Do 5pπ and 6gπ cross in NC¹²⁺?

An electron in ℝ³ has H = −½Δ − 7/r_A − 6/r_B in atomic units, with A and B fixed R apart. In ξ = (r_A+r_B)/R and η = (r_B−r_A)/R, the level 5pπ has axial angular momentum m = 1, 3 nodes in ξ and no node in η, and 6gπ has m = 1, one node in ξ and 3 nodes in η (the names are those of the united atom). Are their energies E(R) ever equal?

Bounds are rounded outwards (lower ones down, upper ones up). The column "apart by at least" and the percentage come from the printed bounds.

5pπ starts from charge 13's 5p as −169/50 + 3.786R². At large R, 5pπ becomes A's n = 5 parabolic state with n₁ = 3, n₂ = 0, at −49/50. There it is about −49/50 − 6/R + 135/(7R²).
6gπ starts from charge 13's 6g as −169/72 − 0.08061R². 3pπ, 4dπ, 5fπ and 6gπ never cross, so at large R they end at −49/18 (n = 3 on A), −2 (n = 3 on B), −49/32 (n = 4 on A) and −9/8 (n = 4 on B), 6gπ with parabolic numbers n₁ = 1, n₂ = 1. There it is about −9/8 − 7/R.
These series put 5pπ lower at small R and 6gπ lower at large R.

With E = −2p²/R², 2r_Ar_B(H−E) is the sum of X = −∂(ξ²−1)∂ + 1/(ξ²−1) + p²(ξ²−1) − 13Rξ on ξ > 1 and Y = −∂(1−η²)∂ + 1/(1−η²) + p²(1−η²) − Rη on |η| < 1. 5pπ pairs X's fourth eigenvalue α with Y's lowest β, and 6gπ the second with the fourth. As α + β grows with p and vanishes at the level, a level is above a trial energy exactly when its α + β > 0 there. On Laguerre and Legendre series, X and Y are diagonal plus a sum of squares. Dropping the squares beyond a cut gives exact floors under α and β, and zeroing the coefficients beyond it gives ceilings.
At R = 1 and p = 1.13, 5pπ has α ≤ −4 and β ≤ 3, so α + β ≤ −1; 6gπ has α ≥ −19.5 and β ≥ 20.6, so α + β ≥ 1.1. So 5pπ < −2(1.13/1)² < 6gπ.
At R = 1.7 and p = 1.9, 5pπ has α ≥ −3 and β ≥ 4, so α + β ≥ 1; 6gπ has α ≤ −22.6 and β ≤ 22.0, so α + β ≤ −0.6. So 6gπ < −2(1.9/1.7)² < 5pπ.
Hence they cross between 1 and 1.7. At 1.7, cuts at N Laguerre and L Legendre terms give:
N | L | 6gπ | 5pπ | apart by at least | time
5 | 5 | [−2.76, −2.57] | [−2.51, −2.36] | 0.06 | 10 ms
6 | 7 | [−2.578, −2.576] | [−2.369, −2.367] | 0.207 | 10 ms

Bisecting [1, 1.7], with cuts that enclose each level to 1/30 of their difference before rounding:
R | 5pπ | 6gπ | lower | N, L (each the larger of the two levels')
1.4 | [−2.492, −2.490] | [−2.514, −2.512] | 6gπ | 6, 6
1.2 | [−2.59, −2.58] | [−2.48, −2.47] | 5pπ | 7, 6
1.3 | [−2.537, −2.536] | [−2.492, −2.491] | 5pπ | 7, 6
1.35 | [−2.513, −2.512] | [−2.503, −2.501] | 5pπ | 6, 7
1.38 | [−2.4995, −2.4993] | [−2.5086, −2.5084] | 6gπ | 6, 7
1.36 | [−2.5085, −2.5084] | [−2.5042, −2.5040] | 5pπ | 6, 7
1.37 | [−2.5040, −2.5038] | [−2.5063, −2.5062] | 6gπ | 6, 8
1.365 | [−2.5062, −2.5061] | [−2.5052, −2.5051] | 5pπ | 7, 8
1.368 | [−2.5049, −2.5048] | [−2.5059, −2.5058] | 6gπ | 7, 8
A crossing lies in [1.365, 1.368], a range of 0.22%. The product RE falls as R grows, by the virial theorem, so the energy there is between 1.368×(−2.5049)/1.365 ≥ −2.5105 and 1.365×(−2.5061)/1.368 ≤ −2.5006, using long cuts for 5pπ's floor at 1.368 and its ceiling at 1.365.

There, uncertified, 5pπ has kinetic energy 1.89, ⟨ξ⟩ = 2.94 and ⟨η⟩ = 0.17 in its eigenfunctions of X and Y, and 6gπ has 2.80, 2.87 and −0.01, so the slopes differ by 0.91/1.37 ≈ 0.66. Both have m = 1, yet the non-crossing rule fails, because α is a further conserved quantity: about −3.73 for 5pπ and −21.2 for 6gπ.

Since RE falls, on a stretch [x, y] the difference 5pπ − 6gπ is at least (y × 5pπ's floor at y − x × 6gπ's ceiling at x)/y:
on [2.38, 3], (2.38×2.66 − 3×2.01)/3 ≥ 0.100;
on [2.04, 2.38], (2.04×2.63 − 2.38×2.16)/2.38 ≥ 0.0942;
on [1.83, 2.04], (1.83×2.6 − 2.04×2.26)/2.04 ≥ 0.0723;
on [1.7, 1.83], (1.7×2.57 − 1.83×2.33)/1.83 ≥ 0.0574.
That excludes a crossing from 1.7 to 3.